Exactly solvable pieces for the SU(4) Heisenberg model on the face-centred cubic lattice

SU(4) spins, each with four colours, sit on the infinite face-centred cubic lattice. Its 3D cell has one site (A), and A(1,0,0) is A shifted by (1,0,0) cells. Each cell's six bonds are equivalent, with J = 1: A–A(1,0,0), A–A(0,1,0), A–A(0,0,1), A–A(1,−1,0), A–A(1,0,1), A–A(0,1,1).
H = Σ J Pᵢⱼ counts each bond once, and Pᵢⱼ swaps two sites' colours. Bound the ground-state energy per site, e.

Let p be the mean of ⟨P⟩ over the bonds. There are 6 bonds per site, so e = 6p. An operator inequality on a small piece, averaged over its symmetry copies, constrains p in any state. Minimizing e under such constraints gives a lower bound. A piece's sites are numbered as listed. The sum C of all swaps within a set equals Σ (column − row) over the boxes of its Young diagram, which has at most four rows, and subsets' diagrams combine by the Littlewood–Richardson rule. Diagrams are given by row lengths, in the order of the C terms.

Single bonds allow −1 ≤ p ≤ 1, so e ≥ −6, with the optimum p = −1.

Stars.
(a) On the twelve-arm star {A, A(1,0,0), A(−1,0,0), A(0,1,0), A(0,−1,0), A(0,0,1), A(0,0,−1), A(1,−1,0), A(−1,1,0), A(1,0,1), A(−1,0,−1), A(0,1,1), A(0,−1,−1)}, P₁₂+P₁₃+P₁₄+P₁₅+P₁₆+P₁₇+P₁₈+P₁₉+P₁,₁₀+P₁,₁₁+P₁,₁₂+P₁,₁₃ = C(1…13) − C(2…13) has minimum −3, at [4³,1] [4³] (C = 3, 6), [5,4,3,1] [5,4,3] (C = 6, 9), [5,5,2,1] [5,5,2] (C = 9, 12) and others, and next −2. Its twelve bonds give 12p ≥ −3, which the last optimum's −12 violates.
By (a), e = (1/2)(12p) ≥ −3/2, now at p = −1/4.

Simplices gain nothing, as p = −1/4 still satisfies the one inequality kept for these pieces: 3p ≥ −3, from equal weights on the triangle {A, A(1,0,0), A(0,0,−1)}.

Complete multipartite pieces.
(b) On the complete bipartite graph of 2 + 4 sites {A, A(1,0,0), A(0,1,0), A(0,0,−1), A(1,−1,0), A(1,0,1)}, P₁₃+P₁₄+P₁₅+P₁₆+P₂₃+P₂₄+P₂₅+P₂₆ = C(1…6) − C(3…6) − C(1,2) has minimum −4, at [2,2,1,1] [2,2] [1,1] (C = −5, 0, −1), [3,1³] [3,1] [1,1] (C = −3, 2, −1), [2,2,1,1] [2,1,1] [2] (C = −5, −2, 1) and others, and next −3. Its eight bonds give 8p ≥ −4, which the last optimum's −2 satisfies.
They gain nothing, as p = −1/4 still satisfies the one inequality kept for these pieces.

Pieces with weighted inner bonds.
(c) On the octahedron {A, A(1,1,1), A(1,0,0), A(0,1,1), A(0,1,0), A(1,0,1)}, 3(P₃₅+P₃₆+P₄₅+P₄₆) + P₁₃+P₁₄+P₁₅+P₁₆+P₂₃+P₂₄+P₂₅+P₂₆ = C(1…6) + 2C(3…6) − 3C(5,6) − 3C(3,4) − C(1,2) has minimum −10, at [2,2,1,1] [1⁴] [1,1] [1,1] [1,1] (C = −5, −6, −1, −1, −1), [2,2,1,1] [2,2] [2] [2] [1,1] (C = −5, 0, 1, 1, −1), [3,1³] [1⁴] [1,1] [1,1] [2] (C = −3, −6, −1, −1, 1) and others, and next −8. Its twelve bonds, counted with their weights, give 20p ≥ −10, which the last optimum's −5 satisfies.
They gain nothing, as p = −1/4 still satisfies both inequalities kept for these pieces. The other is −3p ≥ −3, from weights 1 (2–3) and −2 (1–2, 1–3) on the triangle {A, A(1,0,0), A(0,1,0)}.

Trial states give upper bounds.
A group of n sites, antisymmetrized in n colours, has P = −1 inside. Between groups of n and m sites with s colours in common, ⟨P⟩ = s/(nm).
Colour {A, A(0,1,0), A(0,0,−1)} with 1,2,3 and {A(0,1,1)} with 4, and repeat by (1,1,1), (1,−1,1) and (1,−1,−1). Then p = (3 × (−1) + 12 × 0 + 9 × 1/3)/24 = 0, so e ≤ 0.
Colour {A, A(1,0,0), A(0,1,0), A(0,0,−1)} with 1,2,3,4, and repeat by (1,1,1), (1,−1,1) and (1,−1,−1). Then p = (6 × (−1) + 18 × 1/4)/24 = −1/16, so e ≤ −3/8 = −0.375.
Random colours have e = 3/2, and the second state gains 15/8 on that.

Each row keeps the pieces above it, except in the last column. Gaps run from the exact fractions above to the −3/8 of the second state, relative to that gain.
pieces added | inequalities kept for these pieces (the strongest for each left side) | e ≥ | gap | e ≥ from these and single bonds
single bonds | 2 | −6.0000 | 300% | −6.0000
stars | 1 | −1.5000 | 60% | −1.5000
simplices | 1 | −1.5000 | 60% | −6.0000
complete multipartite pieces | 1 | −1.5000 | 60% | −3.0000
pieces with weighted inner bonds | 2 | −1.5000 | 60% | −3.0000
The last column also rests on:
  for complete multipartite pieces, e = (3/4)(8p) ≥ −3
  for pieces with weighted inner bonds, e = (3/10)(20p) ≥ −3

So −1.5000 ≤ e ≤ −0.3750.

With unweighted pieces alone, the bound depends on the number of colours as follows:
colours | inequalities that decide | e ≥
2 | 3p ≥ 0 (triangle) | 0
3 | 12p ≥ −2 (twelve-arm star) | −1
4 | 12p ≥ −3 (twelve-arm star) | −3/2
5 | 12p ≥ −4 (twelve-arm star) | −2
6 | 12p ≥ −5 (twelve-arm star) | −5/2
8 | 12p ≥ −7 (twelve-arm star) | −7/2